The π population of O9 in 2-nitroaniline from energy bounds alone

2-Nitroaniline, C₆H₆N₂O₂, has the SMILES Nc1ccccc1[N+](=O)[O-], whose order numbers its heavy atoms. It is held planar, with these (y, z) in Å: N1 (2.11, −0.62), C2 (0.89, −0.03), C3 (0.80, 1.39), C4 (−0.42, 2.03), C5 (−1.63, 1.31), C6 (−1.57, −0.07), C7 (−0.34, −0.75), N8 (−0.38, −2.20), O9 (−1.48, −2.76), O10 (0.69, −2.83), H on N1 (2.17, −1.63), H on N1 (2.95, −0.05). The other hydrogens lie on the outer bisectors, with C–H = 1.09 Å. Ĥ is the Coulomb Hamiltonian of 10 of its 12 valence π electrons (62 electrons in all are frozen) in 8 orbitals: π₂² π₃² π₄² π₅² π₆² of Hartree–Fock (RHF) in 6-31G, and the lowest 3 of the 4 virtual π combinations closest to the STO-3G space. Its rounded integrals define a finite-basis problem, not the continuum one. Energies are in mEh, with totals counted from E(RHF) = −488.988 Eh. The Fock levels are π₂ −565 (28% on C2), π₃ −474 (36% on N1), π₄ −441 (48% on O10), π₅ −380 (30% on C7), π₆ −316 (27% on C5), π₇ 91 (32% on N8), π₈ 217 (30% on C6) and π₉ 227 (27% on C4). Percentages are uncertified weights of orbitals on atoms and, below, of vectors in excitations i → a of the RHF determinant (only the largest are listed).

ψ is the lowest of 1176 ¹A′ states (in Cs), and A is the π population of O9, the number of electrons in its atomic orbital. Operators are projected on these states. Atomic orbitals are the valence STO-3G functions, projected on all valence π orbitals, inactive ones included, and Löwdin-orthogonalized. Enclose ⟨A⟩ in ψ from the concavity of the lowest energy of Ĥ + λA, using a sharp floor under the second level and these trial states, found anew at each λ in fixed orbitals: Ritz vectors in the Hartree–Fock determinant's Krylov spaces. Bounds are rounded outwards. Widths are taken from the printed bounds; other table entries, intermediate steps and diagnostics use unrounded values.

As exceptions, the worked example's bounds on ⟨A⟩, its δ, each λ* and ratios quoted in the text come from the printed numbers. The Ritz bound U is rounded up, and Temple's L down.

Shell by shell, RHF gives 0.3873 (frozen electrons) + 2×0.0256 (π₂) + 2×0.0136 (π₃) + 2×0.4571 (π₄) + 2×0.0436 (π₅) + 2×0.0168 (π₆) ≈ 1.501. A's spectrum lies between A₋ = 0.38 and A₊ = 2. With ψ as a trial state, the lowest ¹A′ level of Ĥ + λ(A − 1.5) obeys E₀(λ) ≤ E₀(0) + λ(⟨A⟩ − 1.5). So ⟨A⟩ is enclosed by a Ritz bound U ≥ E₀(0) and Temple's L = E − σ²/(β − E) ≤ E₀(±λ), where E and σ are a trial state's mean energy and spread. β is the second level (at λ = 0, 78% π₆ → π₇) rounded down, and is proved by an untimed Cholesky factorization after lifting the lowest state. λ is in mEh.

Krylov 4 (4 functions) has U = −68.34. At λ = 100, L = −76.599 − 31.654²/(156 + 76.599) ≈ −80.91, so ⟨A⟩ ≥ 1.5 + (−80.91 + 68.34)/100 ≈ 1.37. At λ = −50, L = −67.715 − 21.531²/(147 + 67.715) ≈ −69.88, so ⟨A⟩ ≤ 1.5 + (−68.34 + 69.88)/50 ≈ 1.54.
λ | E | σ | β | L | ⟨A⟩
−200 | −79.27 | 29.3 | 115 | −83.69 | ≤ 1.58
−100 | −69.37 | 21.4 | 139 | −71.58 | ≤ 1.54
−50 | −67.72 | 21.5 | 147 | −69.88 | ≤ 1.54
−20 | −67.81 | 22.8 | 151 | −70.20 | ≤ 1.60
−10 | −68.03 | 23.4 | 152 | −70.53 | ≤ 1.72
0 | −68.34 | 24.0 | 153 | −70.96 | –
20 | −69.24 | 25.5 | 155 | −72.14 | ≥ 1.31
50 | −71.30 | 27.8 | 156 | −74.70 | ≥ 1.37
100 | −76.60 | 31.7 | 156 | −80.91 | ≥ 1.37
200 | −94.11 | 38.1 | 147 | −100.14 | ≥ 1.34
500 | −202.18 | 75.1 | 39 | −225.56 | ≥ 1.18

Summed over excited states, the uncertified curvature −E₀″(0) is χ = 2×0.138²/313 (19% π₄ → π₇) + 2×0.151²/410 (23% π₅ → π₉) + 2×0.201²/421 (20% π₄ → π₇) + 2×0.177²/431 (43% π₂ → π₇) + … ≈ 0.000955. If the uncertainty δ = U − L(0) = 2.62 and χ stayed constant, ±λ would give a width of 2δ/λ + χλ, which is least, 0.14, at λ* = √(5.24/0.000955) ≈ 74. Of the actual 0.17, rounding aside, about 45% comes from curvature, 39% from the errors of L and the rest from the error of U. Upper bounds E cannot replace L: doing so at λ = ±5 would claim [1.4619, 1.4666], and miss the true 1.4592.

For each trial space, trying round λ in a range set by λ*, the excitation gap and A's spread, and with the width in units of 0.0415, the distance from RHF's 1.5007 to the uncertified true 1.4592:
trial | dimension | ms each | δ | λ* | best λ tried | lower | upper | width
RHF | 1 | <0.1 | 350 | 860 | ±200 | A₋ | A₊ | 39
Krylov 2 | 2 | 2 | 42 | 300 | ±200 | 1.07 | 1.83 | 18
Krylov 4 | 4 | 3 | 2.6 | 74 | 100, −50 | 1.37 | 1.54 | 4.1
Krylov 6 | 6 | 5 | 0.66 | 37 | ±50 | 1.419 | 1.494 | 1.8
Krylov 8 | 8 | 6 | 0.072 | 12 | ±10 | 1.447 | 1.471 | 0.58
Krylov 12 | 12 | 8 | 0.0013 | 1.7 | ±2 | 1.4575 | 1.4609 | 0.082

From Krylov 4 to Krylov 12, δ shrinks 2000-fold and the width 50-fold. The RHF value, 1.50065, is first excluded by Krylov 6, and Krylov 12 proves that correlation in this space lowers ⟨A⟩ by 0.0397 to 0.0432. Of the uncertified shift, −0.0415, changes of occupation (chiefly π₄ −0.087, π₅ −0.044, π₇ +0.098, π₈ +0.049 and π₉ +0.045) supply −0.0208. The other −0.0207 is off-diagonal, A_pq times the density matrix, with its largest terms from π₅–π₇ (2×0.0931×(−0.0694) ≈ −0.013), π₂–π₇ (2×0.0712×(−0.0368) ≈ −0.0052) and π₆–π₇ (2×0.0578×(−0.0373) ≈ −0.0043).